Rydberg blockade on a 13-site fragment of the face-centred cubic lattice, at detuning Δ = −1

Among 13 atoms, the blockaded pairs are 1–3, 1–5, 1–6, 1–8, 2–4, 2–6, 2–7, 2–9, 3–5, 3–8, 4–7, 4–9, 5–8, 5–10, 5–12, 6–8, 6–9, 6–10, 6–11, 7–9, 7–11, 7–13, 8–10, 8–12, 9–11, 9–13, 10–12, 11–13. No such pair may be doubly excited. In units of half the Rabi frequency, H = −Σ σˣᵢ − Δk on the allowed configurations, where k counts excited atoms and Δ = −1. Bound the lowest energy E₀.

Bounds, including those on Hψ/ψ, ⟨k⟩ and the cliques' levels, are rounded outwards (lower ones down, upper ones up). Widths come from the printed bounds.

Keeping the blockade only inside the cliques {1,6}, {2,4,7,9}, {3}, {5,8,10,12}, {11,13} enlarges the space, which can only lower the energy. Each clique is then a superatom whose drive grows as √size, with lowest level −(−1 + √(1 + 4×4))/2 > −1.562, −(−1 + √(1 + 4×2))/2 = −1 and −(−1 + √(1 + 4×1))/2 > −0.619, so E₀ ≥ −2×1.562 − 2×1 − 0.619 = −5.743.

Off-diagonal elements are ≤ 0, so E₀ ≥ min Hψ/ψ for any ψ > 0 (Barta). The N(k) configurations with k excitations leave at most F(k) atoms free to be excited. Take ψ = 0.46ᵏ. Then Hψ/ψ (last column) is lowest for an excited set that leaves the most free:
k | N | such a set | its free atoms | F | −k/0.46 + k − 0.46F ≥
0 | 1 | {} | {1…13} | 13 | −5.98
1 | 13 | {3} | {2,4,6,7,9…13} | 9 | −5.32
2 | 50 | {3,12} | {2,4,6,7,9,11,13} | 7 | −5.57
3 | 59 | {3,4,12} | {6,11,13} | 3 | −4.91
4 | 22 | {3,4,6,12} | {13} | 1 | −5.16
5 | 1 | {3,4,6,12,13} | {} | 0 | −5.87
So this ψ gives E₀ ≥ −5.98. From above, ψ = 0.4ᵏ weights the rows by N×0.16ᵏ ≈ 1, 2.08, 1.28, 0.242, 0.0144, 0.000105. The unrounded weights give ⟨k⟩ ≥ 1.174, so E₀ ≤ −(−1 + 2/0.4)⟨k⟩ ≤ −4.69.

Now let ψ be any function of k. Barta gives E₀ ≥ −5.43 if every ratio r(k) = ψ(k+1)/ψ(k) has F(k)r(k) ≤ 5.43 + k − k/r(k−1). Rounding each down:
  r(0) = 5.43/13 → 0.4176
  r(1) = (5.43 + 1 − 1/0.4176)/9 → 0.4483
  r(2) = (5.43 + 2 − 2/0.4483)/7 → 0.4241
  r(3) = (5.43 + 3 − 3/0.4241)/3 → 0.452
  r(4) = (5.43 + 4 − 4/0.452)/1 → 0.5804
and finally 5.43 + 5 − 5/0.5804 ≈ 1.8 ≥ 0. This is a tridiagonal eigenproblem with squared off-diagonals (k+1)F(k) = 13, 18, 21, 12, 5. Rayleigh's upper bound replaces F(k) by its mean (k+1)N(k+1)/N(k), giving 13, 2²×50/13 ≈ 15.4, 3²×59/50 ≈ 10.6, 4²×22/59 ≈ 5.97, 5²×1/22 ≈ 1.14.

Or each excited atom brings its own factor:
atoms | neighbours | factor | true occupation ≈
3, 4, 12, 13 | 3: {1,5,8} | 0.47 | 0.13
1, 2, 10, 11 | 1: {3,5,6,8} | 0.43 | 0.10
5, 7 | 5: {1,3,8,10,12} | 0.31 | 0.05
6 | 6: {1,2,8,9,10,11} | 0.56 | 0.07
8, 9 | 8: {1,3,5,6,10,12} | 0.27 | 0.04
Of the 146 configurations, none is worse than the first of these three:
  {8,9} excited, none free: 2 − 2/0.27 ≥ −5.408
  {1,9,10} excited, none free: 3 − 2/0.43 − 1/0.27 ≥ −5.355
  none excited, all free: −4×0.43 − 4×0.47 − 2×0.31 − 0.56 − 2×0.27 ≥ −5.320
So E₀ ≥ −5.408, against −5.98 with one factor.

Barta's and Rayleigh's bounds, each optimized separately, with parameters counted after symmetry and widths relative to the 4.7847 that driving provably gains:
  ψ(k), from the two tridiagonal eigenvalues (5 parameters): [−5.4275, −4.7147], 15%
  a factor per excited atom (5 parameters): [−5.3138, −4.7771], 11%
  × a function of k (9 parameters): [−5.0492, −4.7799], 5.6%
  × a factor per free atom (13 parameters): [−4.8072, −4.7846], 0.47%
  × second-neighbour pair factors (19 parameters): [−4.7945, −4.7847], 0.20%
  eigenvector (all 146 configurations): [−4.7848, −4.7847]

Eigenvectors also give E₀ ≥ −4.5024 at Δ = −1.25 and −5.096 at −0.75. By concavity in Δ, the ground state's ⟨k⟩ lies between 4(4.7847 − 4.5024) = 1.1292 and 4(5.096 − 4.7847) = 1.2452.